A lower bound worked in full for NCBO, (4e, 4o)

The model geometry is linear, with these bond lengths in Å: B–O 1.20; B–C 1.50; C–N 1.16. H is the Coulomb Hamiltonian of 4 electrons in the 4 natural orbitals of a ¹A₁ CASSCF/cc-pVDZ solution, with 11 inner orbitals (9 a₁, 1 b₁, 1 b₂) kept full.

Orbitals (C2v labels; main atomic weights):
1 (b₁), 2 (b₂): π(C–N); N 2p 50%, C 2p 48%
3 (b₁), 4 (b₂): π*(C–N); N 2p 49%, C 2p 47%

With E_pq = Σ_σ a†_pσ a_qσ, and leaving out the constant energy of the nuclei and inner orbitals, H = Σ h_pq E_pq + ½ Σ (pq|rs)(E_pq E_rs − δ_qr E_ps). The integrals below, rounded to whole millihartrees (mEh), define this finite model, whose lower bounds say nothing about the continuum. Those not related to them by permutation symmetry are zero.
h₁₁ = −1995, h₂₂ = −1995, h₃₃ = −1634, h₄₄ = −1634, h₁₃ = 114, h₂₄ = −114
(11|11) = 522, (22|22) = 522, (33|33) = 567, (44|44) = 567, (11|22) = 481, (11|33) = 530, (11|44) = 492, (22|33) = 492, (22|44) = 530, (33|44) = 522
(12|12) = 21, (13|13) = 161, (14|14) = 15, (23|23) = 15, (24|24) = 161, (34|34) = 22
(11|13) = −42, (11|24) = 38, (12|14) = 2, (12|23) = −2, (12|34) = −19, (13|22) = −38, (13|24) = −130, (13|33) = −50, (13|44) = −45, (14|23) = −15, (14|34) = −3, (22|24) = 42, (23|34) = 3, (24|33) = 45, (24|44) = 50

Enclose its lowest singlet energy E by a trial state and a certificate short enough to check.

Energy bounds are rounded outwards (lower ones down, upper ones up), and floors on eigenvalues are rounded down. Gaps come from the printed energies.

The determinant Φ with occupations |2200⟩ has E₀ = 2h₁₁ + 2h₂₂ + (11|11) + (22|22) + 4(11|22) − 2(12|12) = −5054. These orthogonal functions have its spin:
E₃₁E₄₂Φ, with squared norm 4 and coupling to Φ 4(13|24) − 2(14|23) = −490
E₃₁²Φ/2, with coupling to Φ (13|13) = 161, lies −2h₁₁ + 2h₃₃ − (11|11) + (33|33) − 4(11|22) + 4(22|33) + 2(12|12) − 2(23|23) = 823 above it
E₄₂²Φ/2, with coupling to Φ (24|24) = 161
E₃₁²E₄₂²Φ/4, with coupling to Φ 0
On Φ and these, H − E₀ has the lower triangle [0; −490, 4514; 161, −482, 823; 161, −482, 0, 823; 0, −490, 161, 161, 1696]. The coefficients 1, 0.08, −0.14, −0.14, 0.05 give E ≤ −5054 − 90.0032/1.0673 ≤ −5138.32. Full CI, which is numerically exact, gives E ≤ −5140.762, so the correlation energy E₀ − E is 86.762 mEh.

On 4 electrons, H is a sum over pairs of K = (h + h′)/3 + v, where h and h′ act on the pair's two electrons and v is their repulsion. A singlet has on average 3 singlet and 3 triplet pairs. Each costs at least K's lowest eigenvalue for its spin (the D condition). The normalized pair 11 has 2×(−1995)/3 + 522 = −808.0, and 12 has (−1995 − 1995)/3 + 481 ± 21. Here are K's blocks, as rounded lower triangles, each with a floor on its eigenvalues that was proved by exact elimination.
Singlet 11, 13, 22, 24, 33, 44: [−808.0; −5.7, −518.7; 21.0, −2.8, −808.0; 2.8, −34.0, 5.7, −518.7; 161.0, −17.0, 15.0, 4.2, −522.3; 15.0, −4.2, 161.0, 17.0, 22.0, −522.3] ≥ −890.6
Singlet 12, 14, 23, 34: [−828.0; 2.0, −702.7; −2.0, −149.0, −702.7; −145.0, −10.0, 10.0, −545.3] ≥ −889.2
Triplet 12, 14, 23, 34: [−870.0; −2.0, −732.7; −2.0, 111.0, −732.7; −115.0, −4.0, −4.0, −589.3] ≥ −911.2
Triplet 13, 24: [−840.7; −4.0, −840.7] ≥ −844.7
So E ≥ −3×890.6 − 3×911.2 = −5405.4, a gap of 305% of the correlation energy.

Holes give the Q condition. The full shell has the Fock elements F₁₁ = −1995 + 522 + 2×481 − 21 + 2×530 − 161 + 2×492 − 15 = 1336, F₂₂ = −1995 + 522 + 2×481 − 21 + 2×492 − 15 + 2×530 − 161 = 1336, F₃₃ = −1634 + 567 + 2×530 − 161 + 2×492 − 15 + 2×522 − 22 = 1823, F₄₄ = −1634 + 567 + 2×492 − 15 + 2×530 − 161 + 2×522 − 22 = 1823, F₁₃ = −139 and F₂₄ = 139, and the energy tr(h + F) = −940. Its 4 holes have −F for h and the same repulsion, and form 3 singlet and 3 triplet pairs.
Singlet 11, 13, 22, 24, 33, 44: [−368.7; 6.1, −362.0; 21.0, −2.8, −368.7; 2.8, −34.0, −6.1, −362.0; 161.0, −5.2, 15.0, 4.2, −648.3; 15.0, −4.2, 161.0, 5.2, 22.0, −648.3] ≥ −732.6
Singlet 12, 14, 23, 34: [−388.7; −6.3, −546.0; 6.3, −149.0, −546.0; −145.0, −1.7, 1.7, −671.3] ≥ −732.6
Triplet 12, 14, 23, 34: [−430.7; −10.3, −576.0; −10.3, 111.0, −576.0; −115.0, 4.3, 4.3, −715.3] ≥ −756.0
Triplet 13, 24: [−684.0; −4.0, −684.0] ≥ −688.0
So E ≥ −940 − 3×732.6 − 3×756.0 = −5405.8, a gap of 305%.

Subtracting squares first does better. Let γ_pq = ⟨E_pq⟩ and Γ_pq,rs = Σ_στ ⟨a†_pσ a†_qτ a_sτ a_rσ⟩ = Γ_qp,sr = Γ_rs,pq in a real state, so that ⟨H⟩ = Σ h_pq γ_pq + ½ Σ (pr|qs) Γ_pq,rs. ‖B‖² is ⟨B†B⟩ summed over any spin components, P†_pq = a†_p↑a†_q↓ + a†_q↑a†_p↓ (one term if p = q), and σ_pq = a†_p σ a_q with Pauli's matrices.
s₁ = ‖E₁₃ − 0.99E₂₄ + 0.31E₃₁ − 0.31E₄₂‖² = 0.0961γ₁₁ + 0.0961γ₂₂ + γ₃₃ + 0.9801γ₄₄ + 1.0961Γ₁₃,₃₁ + 1.0762Γ₂₄,₄₂ + 0.62Γ₁₁,₃₃ − 1.2338Γ₁₂,₃₄ − 2.1722Γ₁₄,₃₂ + 0.6138Γ₂₂,₄₄
s₂ = ‖P†₂₂ + 0.98P†₁₁ + 0.21P†₃₃ + 0.2P†₄₄‖² = 2.0445 − 0.9604γ₁₁ − γ₂₂ − 0.0441γ₃₃ − 0.04γ₄₄ + 0.4802Γ₁₁,₁₁ + 0.5Γ₂₂,₂₂ + 0.02205Γ₃₃,₃₃ + 0.02Γ₄₄,₄₄ + 0.98Γ₁₁,₂₂ + 0.2058Γ₁₁,₃₃ + 0.196Γ₁₁,₄₄ + 0.21Γ₂₂,₃₃ + 0.2Γ₂₂,₄₄ + 0.042Γ₃₃,₄₄
s₃ = ‖E₁₄ − 0.76E₂₃ + 0.08E₁₂ + 0.07E₃₄‖² = 0.0064γ₂₂ + 0.5776γ₃₃ + 1.0049γ₄₄ + 0.16γ₂₄ + 0.0064Γ₁₂,₂₁ + Γ₁₄,₄₁ + 0.5776Γ₂₃,₃₂ + 0.0049Γ₃₄,₄₃ + 0.16Γ₁₂,₄₁ − 0.1216Γ₁₃,₂₂ − 1.52Γ₁₃,₄₂ + 0.0112Γ₁₄,₂₃ + 0.14Γ₁₄,₄₃ − 0.1064Γ₂₄,₃₃
s₄ = ‖σ₂₄ − 0.99σ₁₃ + 0.22σ₃₁ − 0.22σ₄₂‖² = 0.1452γ₁₁ + 0.1452γ₂₂ + 2.9403γ₃₃ + 3γ₄₄ − 2.057Γ₁₃,₁₃ − 1.0285Γ₁₃,₃₁ − 2.0968Γ₂₄,₂₄ − 1.0484Γ₂₄,₄₂ + 1.3068Γ₁₁,₃₃ − 0.8756Γ₁₂,₃₄ − 1.7512Γ₁₂,₄₃ + 4.1536Γ₁₄,₂₃ + 2.0768Γ₁₄,₃₂ + 1.32Γ₂₂,₄₄
s₅ = ‖E₂₄ + 0.99E₁₃ − 0.03E₃₁ − 0.02E₄₂‖² = 0.0009γ₁₁ + 0.0004γ₂₂ + 0.9801γ₃₃ + γ₄₄ + 0.981Γ₁₃,₃₁ + 1.0004Γ₂₄,₄₂ − 0.0594Γ₁₁,₃₃ − 0.0996Γ₁₂,₃₄ + 1.9812Γ₁₄,₃₂ − 0.04Γ₂₂,₄₄
s₆ = ‖E₂₁ − 0.86E₄₃ − 0.21E₂₃‖² = γ₁₁ + 0.7837γ₃₃ − 0.42γ₁₃ + Γ₁₂,₂₁ + 0.0441Γ₂₃,₃₂ + 0.7396Γ₃₄,₄₃ − 0.42Γ₁₂,₂₃ − 1.72Γ₁₄,₂₃ + 0.3612Γ₂₃,₃₄
s₇ = ‖E₁₂ − 0.89E₃₄ + 0.08E₂₃ + 0.04E₁₄‖² = γ₂₂ + 0.0064γ₃₃ + 0.7937γ₄₄ + 0.08γ₂₄ + Γ₁₂,₂₁ + 0.0016Γ₁₄,₄₁ + 0.0064Γ₂₃,₃₂ + 0.7921Γ₃₄,₄₃ + 0.08Γ₁₂,₄₁ + 0.16Γ₁₃,₂₂ + 0.0064Γ₁₃,₄₂ − 1.78Γ₁₄,₂₃ − 0.0712Γ₁₄,₄₃ − 0.1424Γ₂₄,₃₃
s₈ = ‖P†₁₁ − 0.98P†₂₂ + 0.1P†₃₃ − 0.1P†₄₄‖² = 1.9804 − γ₁₁ − 0.9604γ₂₂ − 0.01γ₃₃ − 0.01γ₄₄ + 0.5Γ₁₁,₁₁ + 0.4802Γ₂₂,₂₂ + 0.005Γ₃₃,₃₃ + 0.005Γ₄₄,₄₄ − 0.98Γ₁₁,₂₂ + 0.1Γ₁₁,₃₃ − 0.1Γ₁₁,₄₄ − 0.098Γ₂₂,₃₃ + 0.098Γ₂₂,₄₄ − 0.01Γ₃₃,₄₄
s₉ = ‖P†₁₂ − 0.75P†₁₄ + 0.7P†₂₃‖² = 4.105 − 1.5625γ₁₁ − 1.49γ₂₂ − 0.49γ₃₃ − 0.5625γ₄₄ − 1.4γ₁₃ + 1.5γ₂₄ + Γ₁₂,₁₂ + Γ₁₂,₂₁ + 0.5625Γ₁₄,₁₄ + 0.5625Γ₁₄,₄₁ + 0.49Γ₂₃,₂₃ + 0.49Γ₂₃,₃₂ − 1.5Γ₁₂,₁₄ + 1.4Γ₁₂,₂₃ + 1.4Γ₁₂,₃₂ − 1.5Γ₁₂,₄₁ − 1.05Γ₁₄,₂₃ − 1.05Γ₁₄,₃₂
s₁₀ = ‖E₂₃ − 0.21E₄₃ + 0.04E₂₁‖² = 0.0016γ₁₁ + 1.0441γ₃₃ + 0.08γ₁₃ + 0.0016Γ₁₂,₂₁ + Γ₂₃,₃₂ + 0.0441Γ₃₄,₄₃ + 0.08Γ₁₂,₂₃ − 0.0168Γ₁₄,₂₃ − 0.42Γ₂₃,₃₄

In ⟨H⟩ − 190.4s₁ − 50s₂ − 46s₃ − 14s₄ − 66s₅ − 25.9s₆ − 25s₇ − 30s₈ − 4.6s₉ − 19.6s₁₀, these coefficients change:
constant: −2.0445×50 − 1.9804×30 − 4.105×4.6 = −180.52
γ₁₁: −1995 − 0.0961×190.4 + 0.9604×50 − 0.1452×14 − 0.0009×66 − 25.9 + 30 + 1.5625×4.6 − 0.0016×19.6 ≈ −1956.11
γ₂₂: −1995 − 0.0961×190.4 + 50 − 0.0064×46 − 0.1452×14 − 0.0004×66 − 25 + 0.9604×30 + 1.49×4.6 ≈ −1954.99
γ₃₃: −1634 − 190.4 + 0.0441×50 − 0.5776×46 − 2.9403×14 − 0.9801×66 − 0.7837×25.9 − 0.0064×25 + 0.01×30 + 0.49×4.6 − 1.0441×19.6 ≈ −1992.98
γ₄₄: −1634 − 0.9801×190.4 + 0.04×50 − 1.0049×46 − 3×14 − 66 − 0.7937×25 + 0.01×30 + 0.5625×4.6 ≈ −1989.79
γ₁₃: 228 + 0.42×25.9 + 1.4×4.6 − 0.08×19.6 = 243.75
γ₂₄: −228 − 0.16×46 − 0.08×25 − 1.5×4.6 = −244.26
Γ₁₁,₁₁: 261 − 0.4802×50 − 0.5×30 = 221.99
Γ₁₂,₁₂: 481 − 4.6 = 476.4
Γ₁₂,₂₁: 21 − 0.0064×46 − 25.9 − 25 − 4.6 − 0.0016×19.6 ≈ −34.83
Γ₁₃,₁₃: 530 + 2.057×14 ≈ 558.8
Γ₁₃,₃₁: 161 − 1.0961×190.4 + 1.0285×14 − 0.981×66 ≈ −98.04
Γ₁₄,₁₄: 492 − 0.5625×4.6 ≈ 489.41
Γ₁₄,₄₁: 15 − 46 − 0.0016×25 − 0.5625×4.6 ≈ −33.63
Γ₂₂,₂₂: 261 − 0.5×50 − 0.4802×30 ≈ 221.59
Γ₂₃,₂₃: 492 − 0.49×4.6 ≈ 489.75
Γ₂₃,₃₂: 15 − 0.5776×46 − 0.0441×25.9 − 0.0064×25 − 0.49×4.6 − 19.6 ≈ −34.73
Γ₂₄,₂₄: 530 + 2.0968×14 ≈ 559.36
Γ₂₄,₄₂: 161 − 1.0762×190.4 + 1.0484×14 − 1.0004×66 ≈ −95.26
Γ₃₃,₃₃: 283.5 − 0.02205×50 − 0.005×30 ≈ 282.25
Γ₃₄,₄₃: 22 − 0.0049×46 − 0.7396×25.9 − 0.7921×25 − 0.0441×19.6 ≈ −18.05
Γ₄₄,₄₄: 283.5 − 0.02×50 − 0.005×30 = 282.35
Γ₁₁,₂₂: 21 − 0.98×50 + 0.98×30 = 1.4
Γ₁₁,₃₃: 161 − 0.62×190.4 − 0.2058×50 − 1.3068×14 + 0.0594×66 − 0.1×30 ≈ 15.29
Γ₁₁,₄₄: 15 − 0.196×50 + 0.1×30 = 8.2
Γ₁₂,₁₄: 76 + 1.5×4.6 = 82.9
Γ₁₂,₂₃: −4 + 0.42×25.9 − 1.4×4.6 − 0.08×19.6 = −1.13
Γ₁₂,₃₂: −76 − 1.4×4.6 = −82.44
Γ₁₂,₃₄: −260 + 1.2338×190.4 + 0.8756×14 + 0.0996×66 ≈ −6.25
Γ₁₂,₄₁: 4 − 0.16×46 − 0.08×25 + 1.5×4.6 = 1.54
Γ₁₂,₄₃: −30 + 1.7512×14 ≈ −5.48
Γ₁₃,₂₂: −4 + 0.1216×46 − 0.16×25 ≈ −2.41
Γ₁₃,₄₂: −30 + 1.52×46 − 0.0064×25 = 39.76
Γ₁₄,₂₃: −38 − 0.0112×46 − 4.1536×14 + 1.72×25.9 + 1.78×25 + 1.05×4.6 + 0.0168×19.6 ≈ −2.46
Γ₁₄,₃₂: −260 + 2.1722×190.4 − 2.0768×14 − 1.9812×66 + 1.05×4.6 ≈ −1.42
Γ₁₄,₄₃: −6 − 0.14×46 + 0.0712×25 = −10.66
Γ₂₂,₃₃: 15 − 0.21×50 + 0.098×30 = 7.44
Γ₂₂,₄₄: 161 − 0.6138×190.4 − 0.2×50 − 1.32×14 + 0.04×66 − 0.098×30 ≈ 15.35
Γ₂₃,₃₄: 6 − 0.3612×25.9 + 0.42×19.6 ≈ 4.88
Γ₂₄,₃₃: 6 + 0.1064×46 + 0.1424×25 ≈ 14.45
Γ₃₃,₄₄: 22 − 0.042×50 + 0.01×30 = 20.2
Sharing each, unrounded, among its equal moments gives new integrals, and a new K.
Singlet 11, 13, 22, 24, 33, 44: [−860.10; −1.94, −855.61; 1.40, −1.70, −860.14; 2.83, 0.88, 1.82, −850.83; 15.29, −13.26, 7.44, 10.22, −764.16; 8.20, −4.24, 15.35, 13.14, 20.20, −761.83] ≥ −863.19
Singlet 12, 14, 23, 34: [−862.13; 1.51, −859.52; −1.16, −1.94, −860.97; −5.87, −9.71, 6.73, −823.64] ≥ −863.04
Triplet 12, 14, 23, 34: [−792.47; −0.03, −792.26; 0.03, −0.52, −791.52; −0.38, 0.96, −1.85, −787.54] ≥ −792.55
Triplet 13, 24: [−659.52; −38.88, −660.31] ≥ −698.81
So E ≥ −180.52 − 3×863.19 − 3×792.55 = −5147.74, a gap of 8.0%, and with the short trial state −5147.74 ≤ E ≤ −5138.32.

What each square buys, with the weights optimized afresh each time:
square | E ≥ with those up to it | E ≥ with all but it
s₁ | −5191.9 | −5384
s₂ | −5164.6 | −5184.3
s₃ | −5161.1 | −5155.1
s₄ | −5159.3 | −5153.3
s₅ | −5157.2 | −5157.0
s₆ | −5154.6 | −5155.4
s₇ | −5154.5 | −5154.6
s₈ | −5149.0 | −5154.4
s₉ | −5148.2 | −5148.6
s₁₀ | −5146.6 | −5148.2

A semidefinite program over all squares of aa, a†a† and a†a (DQG) certifies −5143.80 (a gap of 3.5%, in 0.02 s). Adding T1 and T2′, the sums of two squares of cubic operators whose three-electron terms cancel, gives −5141.689 (a gap of 1.1%, in 0.05 s).